Handy–Bessis bounds for the potential 2/r − r + 0.1r² (three dimensions, ℓ = 3)

A particle in three dimensions has H = ½p² + V(r), with V = 2/r − r + 0.1r² and ħ = m = 1. Its angular momentum is ℓ = 3. Bound the lowest level of this sector, E₀.

Bounds, including derived ones, are rounded outwards (lower ones down, upper ones up). Widths and widening factors come from the printed numbers.

The reduced radial function u obeys −0.5u″ + Uu = Eu, with U = 6r⁻² + 2r⁻¹ − r + 0.1r², and vanishes at the origin like r⁴. The lowest state has no node, so μₜ = ∫rᵗ Gu dr, with G = r⁴, are the moments of a positive measure. For a test function Gh, (H − E)Gh = GR with
  R = −0.5h″ − 4r⁻¹h′ + (0.1r² − r + 2r⁻¹ − E)h.
At E = E₀, ∫GRu dr = 0. Taking h = rᵗ gives
  0.1μₜ₊₂ − μₜ₊₁ − Eμₜ + 2μₜ₋₁ − 0.5t(t + 7)μₜ₋₂ = 0
With μ₀ = 1, in terms of E, μ₁ and μ₋₁,
  μ₂ = 10E + 10μ₁ − 20μ₋₁
  μ₃ = −20 + 100E + 100μ₁ + 10Eμ₁ − 160μ₋₁
  μ₄ = −110 + 1000E + 100E² + 980μ₁ + 200Eμ₁ − 1600μ₋₁ − 200Eμ₋₁
  μ₅ = −1100 + 9600E + 2000E² + 9750μ₁ + 3000Eμ₁ + 100E²μ₁ − 15600μ₋₁ − 3600Eμ₋₁

Their Hankel matrix must be positive, also when weighted by r⁻¹. For instance,
  μ₂ − μ₁² = 10E + 10μ₁ − 20μ₋₁ − μ₁² ≥ 0
  μ₁μ₃ − μ₂² = −100E² − 20μ₁ − 100Eμ₁ + 400Eμ₋₁ + 10Eμ₁² + 240μ₁μ₋₁ − 400μ₋₁² ≥ 0
Where that fails, some h has R > 0, which the integral above forbids at E₀. At E = −1.8,
  h = r² − 17r + 73.8
  h′ = 2r − 17
  h″ = 2
  R = 0.1r⁴ − 2.7r³ + 26.18r² − 102.4r + 89.84 + 215.6r⁻¹
R is positive for r > 0, with minimum 0.079 at r ≈ 5.51. As h > 0 too, the local energy E + R/h exceeds E, and E₀ > −1.8 (Barta).
At E = −1.57,
  h = r⁶ − 60r⁵ + 1470r⁴ − 18530r³ + 125000r² − 419300r + 524500
  h′ = 6r⁵ − 300r⁴ + 5880r³ − 55590r² + 250000r − 419300
  h″ = 30r⁴ − 1200r³ + 17640r² − 111180r + 250000
  R = 0.1r⁸ − 7r⁷ + 208.57r⁶ − 3415.2r⁵ + 33178.9r⁴ − 191282.1r³ + 598600r² − 654851r − 1140135 + 2726200r⁻¹
R is positive for r > 0, with minimum 6.2 at r ≈ 6.94. Here h changes sign at r ≈ 2.90 and 8.06. Kept only where h < 0, so that hR < 0, the test function is a trial state of energy below E, so E₀ < −1.57.
The table has the best bounds found as more moments are used, each with an exactly checked h. Diagonalization guides the search for E. The interval's width is relative to the first excitation energy in this sector, E₁ − E₀ ≈ 0.520.

moments up to | matrix size | E₀ | width | seconds
r² | 2 | ≥ −2.12 | — | 0.03
r⁴ | 3 | ≥ −1.79 | — | 0.04
r⁶ | 4 | [−1.77, −1.41] | 0.69 | 0.05
r⁸ | 5 | [−1.703, −1.59] | 0.22 | 0.05
r¹⁰ | 6 | [−1.669, −1.634] | 0.067 | 0.06
r¹² | 7 | [−1.665, −1.6566] | 0.016 | 0.07
r¹⁴ | 8 | [−1.6593, −1.6566] | 0.0052 | 0.09
r¹⁶ | 9 | [−1.65921, −1.65850] | 0.0014 | 0.1
r²⁰ | 11 | [−1.658741, −1.658697] | 8.5×10⁻⁵ | 0.2
r²⁴ | 13 | [−1.6587245, −1.6587217] | 5.4×10⁻⁶ | 0.2
r²⁸ | 15 | [−1.65872400, −1.65872384] | 3.1×10⁻⁷ | 0.2

With moments up to r¹⁰: leaving out the matrix weighted by r⁻¹ widens the interval to [−1.72, 0.19], by a factor of 55. Any positive factor may multiply both the measure and the test function, which changes the recursion. With moments up to r¹⁰, and factors scaled to the diagonalized state's size:

factor | E₀ | width
exp(−0.3r) | [−1.676, −1.653] | 0.044
exp(−0.8r) | [−1.6626, −1.644] | 0.036
exp(−2r) | [−1.676, −1.644] | 0.062
exp(−0.03r²) | [−1.666, −1.6567] | 0.018
exp(−0.07r²) | [−1.65923, −1.6572] | 0.0039
exp(−0.2r²) | [−5.29, −1.638] | 7.0

With the factor exp(−0.07r²),
  R = −0.5h″ + (0.14r − 4r⁻¹)h′ + (0.0902r² − r + 0.63 + 2r⁻¹ − E)h
  0.0902μₜ₊₂ − μₜ₊₁ + [0.07(2t + 9) − E]μₜ + 2μₜ₋₁ − 0.5t(t + 7)μₜ₋₂ = 0
At E = −1.67,
  h = r⁶ − 260r⁴ + 1700r³ + 1400r² − 21000r + 39500
  h′ = 6r⁵ − 1040r³ + 5100r² + 2800r − 21000
  h″ = 30r⁴ − 3120r² + 10200r + 2800
  R = 0.0902r⁸ − r⁷ − 20.312r⁶ + 415.34r⁵ − 2356.32r⁴ + 809.8r³ + 37294.9r² − 113440r + 36250 + 163000r⁻¹
R is positive for r > 0, with minimum 45 at r ≈ 5.70. Also h > 0, so E₀ > −1.67.
At E = −1.655,
  h = r⁶ − 37r⁵ + 540r⁴ − 3942r³ + 15300r² − 31400r + 26370
  h′ = 6r⁵ − 185r⁴ + 2160r³ − 11826r² + 30600r − 31400
  h″ = 30r⁴ − 740r³ + 6480r² − 23652r + 30600
  R = 0.0902r⁸ − 4.3374r⁷ + 88.833r⁶ − 1004.0134r⁵ + 6745.36r⁴ − 26605.39r³ + 53259.074r² − 12785r − 140244.55 + 178340r⁻¹
R is positive for r > 0, with minimum 0.17 at r ≈ 5.08. Here h changes sign at r ≈ 2.30 and 9.80, so E₀ < −1.655.

moments up to | E₀ with this factor | width | seconds
r² | ≥ −1.80 | — | 0.01
r⁴ | [−1.78, −1.57] | 0.40 | 0.02
r⁶ | [−1.672, −1.60] | 0.14 | 0.03
r⁸ | [−1.667, −1.6559] | 0.021 | 0.03
r¹⁰ | [−1.65923, −1.6572] | 0.0039 | 0.05
r¹² | [−1.65898, −1.65864] | 6.5×10⁻⁴ | 0.06
r¹⁴ | [−1.658737, −1.658682] | 1.1×10⁻⁴ | 0.08
r¹⁶ | [−1.658731, −1.6587220] | 1.7×10⁻⁵ | 0.1
r²⁰ | [−1.65872411, −1.658723902] | 4.0×10⁻⁷ | 0.1
r²⁴ | [−1.658723940, −1.658723935] | 9.6×10⁻⁹ | 0.2

Let E* be the lowest level for ℓ = 4. With test functions r⁵ exp(−0.07r²) h,
  R = −0.5h″ + (0.14r − 5r⁻¹)h′ + (0.0902r² − r + 0.77 + 2r⁻¹ − E)h
  0.0902μₜ₊₂ − μₜ₊₁ + [0.07(2t + 11) − E]μₜ + 2μₜ₋₁ − 0.5t(t + 9)μₜ₋₂ = 0
  μ₂ = (−3850 + 5000E + 5000μ₁ − 10000μ₋₁)/451
  μ₃ = (−23760000 + 25000000E + 22947950μ₁ + 2255000Eμ₁ − 38725000μ₋₁)/203401
At E = −1.54,
  h = r⁴ − 23r³ + 180r² − 550r + 654
  h′ = 4r³ − 69r² + 360r − 550
  h″ = 12r² − 138r + 360
  R = 0.0902r⁶ − 3.0746r⁵ + 42.106r⁴ − 290.4r³ + 1003.1908r² − 1227.5r − 1569.26 + 4058r⁻¹
R is positive for r > 0, with minimum 0.16 at r ≈ 6.15. Also h > 0, so E* > −1.54.
At E = −1.527,
  h = r⁶ − 35.3r⁵ + 490r⁴ − 3391.4r³ + 12490r² − 24627r + 19570
  h′ = 6r⁵ − 176.5r⁴ + 1960r³ − 10174.2r² + 24980r − 24627
  h″ = 30r⁴ − 706r³ + 5880r² − 20348.4r + 24980
  R = 0.0902r⁸ − 4.18406r⁷ + 82.635r⁶ − 899.69838r⁵ + 5802.328r⁴ − 21710.2892r³ + 39056.144r² + 6439.201r − 141691.71 + 162275r⁻¹
R is positive for r > 0, with minimum 0.17 at r ≈ 5.26. Here h changes sign at r ≈ 1.97 and 9.59, so E* < −1.527.
Moments up to r²⁴ put E* in [−1.528958715, −1.528958711], and E* − E₀ in [0.129765220, 0.129765229].